Building the Kantorovich potential of three electrons on 9 sites of a body-centred cubic lattice

A finite lattice model has three electrons, at most one per site. With coordinates in units of 1/√3, the sites are A (2,2,0), B (1,3,1), C (3,3,1), D (2,0,2), E (0,2,2), F (2,2,2), G (1,1,3), H (2,2,4), J (3,1,5). The Coulomb pair energy 60/r is rounded to w = 60, 52, 37, 31, 30, 26, 24, 23, 21, 20 at squared distances r² = 1, 4/3, 8/3, 11/3, 4, 16/3, 19/3, 20/3, 8, 9. The mean occupations are ρ = A 0.2, B 0.2, C 0.2, D 0.2, E 0.2, F 0.3, G 0.4, H 0.9, J 0.4. A plan is a mixture of configurations (lists of occupied sites) with these means, and V is the least mean repulsion of any plan. No quantum state with these occupations has less.

The pair energies are
   B  C  D  E  F  G  H  J
A 60 60 37 37 52 31 26 20
B    52 31 60 60 37 31 21
C       31 31 60 30 31 23
D          37 52 60 37 31
E             52 60 37 24
F                60 52 31
G                   60 37
H                      60

Given any potential u on the sites, call a configuration's repulsion minus its sum of u its net energy. If c is the lowest of the 84 net energies, averaging gives V ≥ c + Σ u_i ρ_i. Start from the Hartree potential Σ_{j≠i} w_ij ρ_j, rounded: u = A 98, B 110, C 102, D 113, E 116, F 138, G 130, H 96, J 102. The lowest is EFJ, with c = 107 − 116 − 138 − 102 = −249, so V ≥ −249 + 328.4 = 79.4.

If every lowest configuration has at most k electrons in a set S, but ρ(S) > k, raising u on S by δ gains δ(ρ(S) − k), until a fuller configuration ties. Each step scans many sets for an S with a large gain. It lists the configurations that are lowest, then one that ties with them soonest and its present net energy.
1. S = H has ρ = 0.9 but gets none from EFJ. BDH has 1 there, at 99 − 110 − 113 − 96 = −220, so δ = 29. Now u = (98, 110, 102, 113, 116, 138, 130, 125, 102), c = −249, V ≥ 105.5.
2. S = HJ has ρ = 1.3 but gets 1 from BDH, EFJ. BHJ has 2 there, at 112 − 110 − 125 − 102 = −225, so δ = 24. Now u = (98, 110, 102, 113, 116, 138, 130, 149, 126), c = −273, V ≥ 112.7.
3. S = GH has ρ = 1.3 but gets at most 1 from BDH, BHJ, EFJ. BGH has 2 there, at 128 − 110 − 130 − 149 = −261, so δ = 12. Now u = (98, 110, 102, 113, 116, 138, 142, 161, 126), c = −285, V ≥ 116.3.
4. S = EF has ρ = 0.5 but gets none from BDH, BGH, BHJ. EHJ has 1 there, at 121 − 116 − 161 − 126 = −282, so δ = 3. Now u = (98, 110, 102, 113, 119, 141, 142, 161, 126), c = −285, V ≥ 117.8.
5. S = ACDEFG has ρ = 1.5 but gets at most 1 from BDH, BGH, BHJ, EHJ, FHJ. AGH has 2 there, at 117 − 98 − 142 − 161 = −284, so δ = 1. Now u = (99, 110, 103, 114, 120, 142, 143, 161, 126), c = −286, V ≥ 118.3.
6. S = DEFG has ρ = 1.1 but gets 1 from AGH, BDH, BGH, CGH, EHJ, FHJ. DEH has 2 there, at 111 − 114 − 120 − 161 = −284, so δ = 2. Now u = (99, 110, 103, 116, 122, 144, 145, 161, 126), c = −288, V ≥ 118.5.
7. S = ABCEF has ρ = 1.1 but gets 1 from AGH, BDH, BGH, CGH, DEH, EHJ, FHJ. CEH has 2 there, at 99 − 103 − 122 − 161 = −287, so δ = 1. Now u = (100, 111, 104, 116, 123, 145, 145, 161, 126), c = −289, V ≥ 118.6.
8. S = ABCDEFGJ has ρ = 2.1 but gets 2 from AGH, BDH, BGH, CEH, CGH, DEH, EHJ, FHJ. FGJ has 3 there, at 128 − 145 − 145 − 126 = −288, so δ = 1. Now u = (101, 112, 105, 117, 124, 146, 146, 161, 127), c = −291, V ≥ 118.7.

The lowest configurations can now be mixed into ρ, and such a plan attains the bound:
probability | configuration | repulsion | sum of u
0.2 | AGH | 31 + 26 + 60 = 117 | 408
0.2 | BDH | 31 + 31 + 37 = 99 | 390
0.2 | FHJ | 52 + 31 + 60 = 143 | 434
0.1 | CEH | 31 + 31 + 37 = 99 | 390
0.1 | CGH | 30 + 31 + 60 = 121 | 412
0.1 | EHJ | 37 + 24 + 60 = 121 | 412
0.1 | FGJ | 60 + 31 + 37 = 128 | 419
Hence V = 0.2·117 + 0.2·99 + 0.2·143 + 0.1·99 + 0.1·121 + 0.1·121 + 0.1·128 = 118.7, which is 45.5 below the mean field, Σ_{i<j} w_ij ρ_i ρ_j = 164.2. Relative to that 45.5, the gap was 86% initially, 13% after step 2, 2.0% after step 4, 0.44% after step 6 and 0.22% after step 7.